Temple and Schur bounds for Ni₅ as a 5-site fragment of the triangular lattice

All 5 sites are Ni²⁺ (s = 1). H = Σ J Sᵢ·Sⱼ over 6 bonds (model values, cm⁻¹):
J = 24 on 1–3
J = 20 on 1–2, 2–3, 2–4, 3–4
J = 18 on 3–5
Bound E(S), the lowest energy of total spin S, and find the ground state's spin.

Bounds are rounded outwards (lower ones down, upper ones up), and the squared elements w and the terms of Schur's sum are rounded up. Errors and differences come from the printed numbers.

With S(…) summing spins, H is H₀ = 20 S(1,4)·S₂ + 20 S(1,2,4,5)·S₃ plus V = 4 S₁·S₃ − 2 S₃·S₅. If S(1,4), S(1,2,4) and S(1,2,4,5) have spins a, b and c, H₀ has Kambe's levels ε = −10 a(a+1) + 10 b(b+1) − 10 c(c+1) + 10 S(S+1) − 40. Piece by piece,
  4 S₁·S₃ ≥ −4×1×(1 + 1) = −8
  −2 S₃·S₅ ≥ −2×1×1 = −2
So V ≥ −8 − 2 = −10.

By Weyl, a sector's nth level is at least its nth ε − 10; ρ is this bound for n = 2. Its first Kambe state has ⟨H⟩ = η ≥ E, where each bond of V adds J × projection factors × the dot product of the groups it joins. V's squared elements w to other states follow from 6j symbols, and only nonzero ones are listed. Temple gives E ≥ η − Σw/(ρ − η) if η < ρ. The Schur complement gives E ≥ L if L < ρ and Σ w/(ε − 10 − L) ≤ η − L.

S = 1, 15 multiplets: (a, b, c) = (2, 1, 2) at ε = −120, (2, 1, 1) at −80, (1, 1, 2) at −80, (2, 2, 2) at −80, …
  η = −120 + 4×(3/8)×(−3) − 2×(1/2)×(−3) = −121.5, and ρ = −90.
  To (2, 1, 1) at −80: w = (3×4 + 4×2)²×5/192 < 10.42
  To (1, 1, 2) at −80: w = 4²×15/64 = 3.75
  To (2, 2, 2) at −80: w = 4²×27/320 = 1.35
  To (1, 0, 1) at −60: w = 4²×25/108 < 3.704
  To (1, 1, 1) at −40: w = 4²×25/576 < 0.6945
  To (2, 2, 1) at −40: w = 4²×1/320 = 0.05
  To (1, 2, 2) at −40: w = 4²×1/320 = 0.05
  To (1, 2, 1) at 0: w = 4²×1/8640 < 0.001852
  Temple: E ≥ −121.5 − 20.020352/31.5 ≥ −122.136.
  Schur: L = −122.067 works, as 10.42/32.067 + 3.75/32.067 + 1.35/32.067 + 3.704/52.067 + 0.6945/72.067 + 0.05/72.067 + 0.05/72.067 + 0.001852/112.067 ≤ 0.325 + 0.117 + 0.0421 + 0.0712 + 0.0097 + 0.0007 + 0.0007 + 0.0001 = 0.5665 ≤ 0.567.

S = 2, 15 multiplets: (a, b, c) = (2, 2, 3) at ε = −100, (2, 1, 2) at −80, (1, 2, 3) at −60, (2, 1, 1) at −40, …
  η = −100 + 4×(5/18)×(−4) − 2×(1/3)×(−4) = −916/9, between −101.7778 and −101.7777, and ρ = −90.
  To (2, 1, 2) at −80: w = 4²×21/100 = 3.36
  To (1, 2, 3) at −60: w = 4²×4/27 < 2.371
  To (1, 1, 2) at −40: w = 4²×7/20 = 5.6
  To (2, 2, 2) at −40: w = (5×4 + 12×2)²×7/1620 < 8.366
  To (2, 3, 3) at −40: w = 4²×2/81 < 0.3951
  To (1, 2, 2) at 0: w = 4²×7/540 < 0.2075
  To (2, 3, 2) at 20: w = 4²×1/2025 < 0.007902
  Temple: E ≥ −101.7778 − 20.307502/11.7777 ≥ −103.503.
  Schur: L = −102.399 works, as 3.36/12.399 + 2.371/32.399 + 5.6/52.399 + 8.366/52.399 + 0.3951/52.399 + 0.2075/92.399 + 0.007902/112.399 ≤ 0.271 + 0.0732 + 0.1069 + 0.1597 + 0.0076 + 0.0023 + 0.0001 = 0.6208 ≤ 0.6212.

S = 0, 6 multiplets: (a, b, c) = (2, 1, 1) at ε = −100, (1, 0, 1) at −80, (1, 1, 1) at −60, (2, 2, 1) at −60, …
  η = −100 + 4×(3/8)×(−2) − 2×(1/2)×(−2) = −101, and ρ = −90.
  To (1, 0, 1) at −80: w = 4²×5/9 < 8.889
  To (1, 1, 1) at −60: w = 4²×5/48 < 1.667
  To (2, 2, 1) at −60: w = 4²×3/16 = 3
  To (1, 2, 1) at −20: w = 4²×1/144 < 0.1112
  Temple: E ≥ −101 − 13.6672/11 ≥ −102.243.
  Schur: L = −101.896 works, as 8.889/11.896 + 1.667/31.896 + 3/31.896 + 0.1112/71.896 ≤ 0.7473 + 0.0523 + 0.0941 + 0.0016 = 0.8953 ≤ 0.896.

Diagonalization certifies −121.93518 ≤ E(1) ≤ −121.93517. Errors from that upper end, relative to η − E ≈ −121.5 + 121.93517 = 0.43517, with Schur and Ritz keeping the lowest Kambe states exactly:
  Weyl: ≥ −130 (1853%)
  Temple: ≥ −122.136 (46%)
  1 state: ≥ −122.067 (30%), ≤ −121.5 (100%)
  4 states: ≥ −121.949 (3.2%), ≤ −121.868 (15%)
  7 states: ≥ −121.9374 (0.51%), ≤ −121.918 (3.9%)
  10 states: ≥ −121.93524 (0.016%), ≤ −121.93445 (0.17%)
Second-order perturbation theory, −121.5 − 10.42/40 − 3.75/40 − 1.35/40 − 3.704/60 − 0.6945/80 − 0.05/80 − 0.05/80 − 0.001852/120 ≈ −121.960, is too low by 5.7% of η − E.

For other spins Weyl gives E(3) ≥ −70 from (2, 3, 4), E(4) ≥ 10 from (2, 3, 4), E(5) ≥ 110 from (2, 3, 4). So S = 1 is lowest, by between −102.399 + 121.93517 = 19.53617 and −101.7777 + 121.93518 = 20.15748 cm⁻¹.